Contact forces on a line: energy bounds for AAABC with masses 3 : 6 : 1

Particles on a continuous line, at zero total momentum, have H = Σpᵢ²/2mᵢ − Σgᵢⱼ δ(xᵢ − xⱼ), with ħ = 1, masses m_A = 3, m_B = 6 and m_C = 1, and couplings g_AA = 2, g_AB = 2, g_AC = 1 and g_BC = 0. Like particles are bosons. Bound the bottom E of the spectrum of AAABC, and test its stability.

Bounds given as decimals are rounded outwards (lower ones down, upper ones up), and decimal values of ε down. Percentages come from the printed numbers.

Pairs. If the kinetic energy is shared out as Σaᵢⱼpᵢⱼ², with pᵢⱼ conjugate to xᵢ − xⱼ, each attractive pair contributes at least −g²/4a. With μ the reduced mass, the naive a = 1/(8μ) drops the pairs' overall motion, and Hall and Post's a = (mᵢ + mⱼ)/(2μΣm) does not. Their optimized version also mixes spectators' momenta into each pᵢⱼ (particles are numbered alphabetically). Percentages are gaps to the best upper bound, relative to its size.
The attractive pairs AA, AB and AC get a = (1/12, 1/16, 1/6) and E ≥ 3 × (−12) + 3 × (−16) + 3 × (−3/2) = −177/2 (131%), or a = (1/8, 9/64, 1/6) and E ≥ 3 × (−8) + 3 × (−64/9) + 3 × (−3/2) = −299/6 (30%). With p₁₂ = (p₁ − p₂)/2, p₁₄ = (p₁ − p₄)/2 − (1/8)(p₂ + p₃) − (1/10)p₅ and p₁₅ = (p₁ − p₅)/2 + (149/348)(p₂ + p₃) + (25/58)p₄, the shares can be a = (0.15012, 0.13579, 0.19922), rounded down, and E ≥ −45.85 (20%).

Orderings. Cut space into the orderings of the particles, and split each contact's g into shares y and y′ for the two orderings that meet there. In one ordering, give the particles numbers u that step up by y from left to right. Completing the squares |∂ᵢΨ + 2mᵢuᵢΨ|², with Σmu shifted to 0, absorbs those shares and leaves the energy ε = −2[Σmu² − (Σmu)²/Σm], so E ≥ min ε. One choice is y = g/2. Another is Barta's, 2mᵢuᵢ = −∂ᵢ ln ψ for ψ = exp(−Σκᵢⱼ|xᵢ − xⱼ|) with κ = μg, and then ε is ψ's local energy. Mirror images are counted together.
Here κ = 3 (AA), 4 (AB), 3/4 (AC) and 0 (BC).
ordering | ε for y = g/2 | 2mu from ψ | its ε
AAABC | −87/2 | −43/4, −19/4, 5/4, 12, 9/4 | −605/16
AAACB | −951/32 | −43/4, −19/4, 5/4, 9/4, 12 | −605/16
AABAC | −1215/32 | −43/4, −19/4, 4, 37/4, 9/4 | −1975/48
AABCA | −783/32 | −43/4, −19/4, 4, 3/4, 43/4 | −2107/48
AACAB | −1311/32 | −43/4, −19/4, 3/4, 11/4, 12 | −585/16
AACBA | −159/8 | −43/4, −19/4, 3/4, 4, 43/4 | −2107/48
ABAAC | −1263/32 | −43/4, −4, 13/4, 37/4, 9/4 | −1879/48
ABACA | −1071/32 | −43/4, −4, 13/4, 3/4, 43/4 | −2011/48
ACAAB | −1407/32 | −43/4, −3/4, −13/4, 11/4, 12 | −553/16
BAAAC | −1623/32 | −12, −11/4, 13/4, 37/4, 9/4 | −509/16
Halving is limited by BAAAC, where u = (0, 1, 2, 3, 7/2) and E ≥ −2[217/4 − (43/2)²/16] = −1623/32 (33%). Barta's choice is limited by AABCA, and gives E ≥ −2107/48 (15%).

Best shares. Maximizing min ε, with y + y′ ≥ g at each contact, is a convex problem, whose solution is rounded here. The last column compares its multipliers with the orderings' probabilities in the best one-term trial state shown below, each rounded so that they add up to 1.
ordering | y | ε | probability
AAABC | 1, 1, 0.812, 0.105 | −38.31 | 0.170 / 0.165
AAACB | 1, 1, 0.918, −0.105 | −38.34 | 0.031 / 0.031
AABAC | 1, 1.026, 1.188, −0.276 | −38.34 | 0.217 / 0.205
AABCA | 1, 1.042, 0.033, 1.276 | −38.32 | 0.053 / 0.043
AACAB | 1, 1.06, 0.082, 0.745 | −38.30 | 0.030 / 0.030
AACBA | 1, 1.111, −0.033, 1.255 | −38.32 | 0.041 / 0.033
ABAAC | 1.24, 0.974, 1, −0.264 | −38.31 | 0.212 / 0.215
ABACA | 1.261, 0.958, −0.111, 1.264 | −38.31 | 0.053 / 0.045
ACAAB | 1.242, −0.06, 1, 0.739 | −38.31 | 0.039 / 0.040
BAAAC | 0.76, 1, 1, −0.242 | −38.32 | 0.154 / 0.193
So E ≥ −38.34, and with six decimals in y, E ≥ −38.316 (0.18%, 0.1 s).

Upper bounds. The state exp(−Σ c × gap between neighbours) is continuous if each rate c depends only on the two groups that the gap separates, and an ordering then has weight Π1/c, as does its mirror image.
Barta's ψ has c = 43/4 (A|AABC), 12 (B|AAAC), 9/4 (C|AAAB), 31/2 (AA|ABC), 59/4 (AB|AAC), 23/2 (AC|AAB) and 57/4 (BC|AAA), and the weighted mean of its ε gives E ≤ −38.10. A sum of six such terms gives −38.248 (6.5 s).

Result. The same method bounds the fragments, whose energies are the break-up thresholds. For the whole cluster, −38.316 ≤ E ≤ −38.248. The thresholds obey E(AAAB) ≥ −34.995, E(AABC) ≥ −16.229, E(AAB) + E(AC) ≥ −15.042 and E(AAAC) ≥ −15.005, and the rest are no lower than the last, so AAABC is stable by at least 3.2.